Bounds on the magnetization curve of the spin-1/2 Heisenberg antiferromagnet on a modulated square lattice, J = (2/3, 1/2, 1/2, 1)

Spins 1/2 sit on an infinite square lattice with a periodic pattern of couplings. Its 2D cell has four sites (A, B1, B2, C), and C(1,0) is C shifted by (1,0) cells. Each cell's eight bonds form four symmetry classes:
class 1, J₁ = 2/3: A–B1, A–B2 (making three-site paths)
class 2, J₂ = 1/2: B1–C(1,0), B2–C(0,1) (making three-site paths)
class 3, J₃ = 1/2: A–B1(0,1), A–B2(1,0) (making three-site paths)
class 4, J₄ = 1: B1–C, B2–C (making three-site paths)
H = Σ J Sᵢ·Sⱼ − h Σ Sᶻᵢ counts each bond once, with ħ = 1. Bound the ground-state energy per site e at every h ≥ 0, and the field h* at which all spins become polarized.

Decimal bounds and ranges are rounded outwards (lower ends down, upper ends up). Gaps and the trial energy's size come from the rounded bounds.

Let c₁, c₂, c₃, c₄ be the mean of ⟨S·S⟩ over each class, and m that of ⟨Sᶻ⟩, which by site letter is m = (1/4)m(A) + (1/2)m(B) + (1/4)m(C). Then e = (1/3)c₁ + (1/4)c₂ + (1/4)c₃ + (1/2)c₄ − hm. A piece with total spin T has Tᶻ ≤ T, so any rising line under its levels, plotted against T, is an operator inequality in Tᶻ. Averaged over the piece's symmetry copies, it holds for these means in any state. S₁, S₂, … are a piece's spins as listed, and a sum of spins shares its letter with its quantum number.

The bond A–B1 has levels −3/4, 1/4 at T = 0, 1, so c₁ ≥ max[−3/4, m(A) + m(B) − 3/4].
The bond B1–C(1,0) likewise gives c₂ ≥ max[−3/4, m(B) + m(C) − 3/4].
The bond A–B1(0,1) likewise gives c₃ ≥ max[−3/4, m(A) + m(B) − 3/4].
The bond B1–C likewise gives c₄ ≥ max[−3/4, m(B) + m(C) − 3/4].
(a) On the square {A, C(1,0), B1, B2(1,0)} (opposite corners first), K = S₁+S₂, L = S₃+S₄ and T = K+L give K·L = (1/2)T(T+1) − (1/2)L(L+1) − (1/2)K(K+1). Its lowest level for each T is −2, −1, 1 at T = 0, 1, 2, and Tᶻ averages to m(A) + 2m(B) + m(C). So
  c₁ + c₂ + c₃ + c₄ ≥ max[−2, m(A) + 2m(B) + m(C) − 2, 2m(A) + 4m(B) + 2m(C) − 3].
(b) On the two-arm star {C, B1, B2}, K = S₂+S₃ and T = S₁+K give S₁·K = (1/2)T(T+1) − (1/2)K(K+1) − 3/8. Its lowest level for each T is −1, 1/2 at T = 1/2, 3/2, and Tᶻ averages to 2m(B) + m(C). So
  2c₄ ≥ max[−1, 3m(B) + (3/2)m(C) − 7/4].
(c) The square {A, C, B1, B2} (opposite corners first) has the levels of (a), and Tᶻ averages to m(A) + 2m(B) + m(C). So
  2c₁ + 2c₄ ≥ max[−2, m(A) + 2m(B) + m(C) − 2, 2m(A) + 4m(B) + 2m(C) − 3].

Minimizing e under these, with c₁ ≤ 1/4, c₂ ≤ 1/4, c₃ ≤ 1/4, c₄ ≤ 1/4, |m(A)| ≤ 1/2, |m(B)| ≤ 1/2 and |m(C)| ≤ 1/2, gives a broken line:
h | optimal c₁, c₂, c₃, c₄ | optimal m(A), m(B), m(C) | e ≥
0 to 7/6 | −1/2, −1/4, −3/4, −1/2 | 0, −1/4, 1/2 | −2/3
7/6 to 17/6 | 0, −1/2, 0, −1/2 | 1/2, 1/4, 0 | −3/8 − (1/4)h
above 17/6 | 1/4, 1/4, 1/4, 1/4 | 1/2, 1/2, 1/2 | 1/3 − (1/2)h
As e is concave in h, and its slope is at least −1/2, only the corners need proof, each by a positive combination of the inequalities:
  h = 0: e = (1/4)(c₁ + c₂ + c₃ + c₄) + (1/6)c₄ + (1/12)(c₁ + c₄) ≥ −1/2 − 1/12 − 1/12 = −2/3
  h = 7/6: e = (1/4)(c₁ + c₂ + c₃ + c₄ − m(A) − 2m(B) − m(C)) + (1/6)c₄ + (1/24)(2c₁ + 2c₄ − m(A) − 2m(B) − m(C)) ≥ −1/2 − 1/12 − 1/12 = −2/3
  h = 17/6: e = (1/8)(−m(A)) + (1/3)(c₁ − m(A) − m(B)) + (1/4)(c₂ − m(B) − m(C)) + (1/4)(c₃ − m(A) − m(B)) + (1/3)(c₄ − m(B) − m(C)) + (1/24)(4c₄ − 6m(B) − 3m(C)) ≥ −1/16 − 1/4 − 3/16 − 3/16 − 1/4 − 7/48 = −13/12

Trial states give upper bounds. In the cone state the spins have azimuth 0° at A, 180° at B1, 180° at B2, 0° at C in every cell, and one polar angle θ. So e ≤ −(1/3) sin²θ + (1/3) cos²θ − (1/2)h cos θ, which is least at cos θ = (3/8)h, up to 1.
State 1 has A and C down and the rest up: c₁ = −1/4, c₂ = −1/4, c₃ = −1/4, c₄ = −1/4 and m = 0, so e ≤ −1/3.
State 2 has all spins up: c₁ = 1/4, c₂ = 1/4, c₃ = 1/4, c₄ = 1/4 and m = 1/2, so e ≤ 1/3 − (1/2)h.

The pieces are added one at a time below. Gaps are relative to 0.333, the size of the trial energy at h = 0. The last column is what the inequalities allow once e is at most the trial energy, before that is rounded.
h | e ≥ from bonds | with (a) | with (b) | with (c) | e ≤ | gap | m over its saturated value
0 | −1.000 | −0.750 | −0.688 | −0.667 | −0.333 (state 1) | 100% | ≤ 0.53
0.5 | −1.000 | −0.750 | −0.688 | −0.667 | −0.356 (cone) | 93% | ≤ 0.63
1 | −1.000 | −0.750 | −0.688 | −0.667 | −0.427 (cone) | 72% | ≤ 0.72
1.5 | −1.000 | −0.792 | −0.750 | −0.750 | −0.544 (cone) | 62% | ≤ 0.81
2 | −1.000 | −0.917 | −0.875 | −0.875 | −0.708 (cone) | 50% | 0.10 to 0.90
2.5 | −1.042 | −1.042 | −1.000 | −1.000 | −0.919 (cone) | 24% | 0.37 to 0.99

Above h = 17/6 the lower bound equals the polarized state's energy, so h* ≤ 17/6. The cone is lower than that state up to h = 8/3. Small tilts εu, with u = 3, −4, −4, 5 on A, B1, B2, C, do better. As Σ(uᵢ − uⱼ)² is 98, 162, 98 and 162 by class, they change a cell's energy by ε²/2 times hΣSᵢuᵢ² − ΣJSᵢSⱼ(uᵢ − uⱼ)² = 33h − 268/3, which is negative for h < 268/99. So 2.707 ≤ h* ≤ 2.834.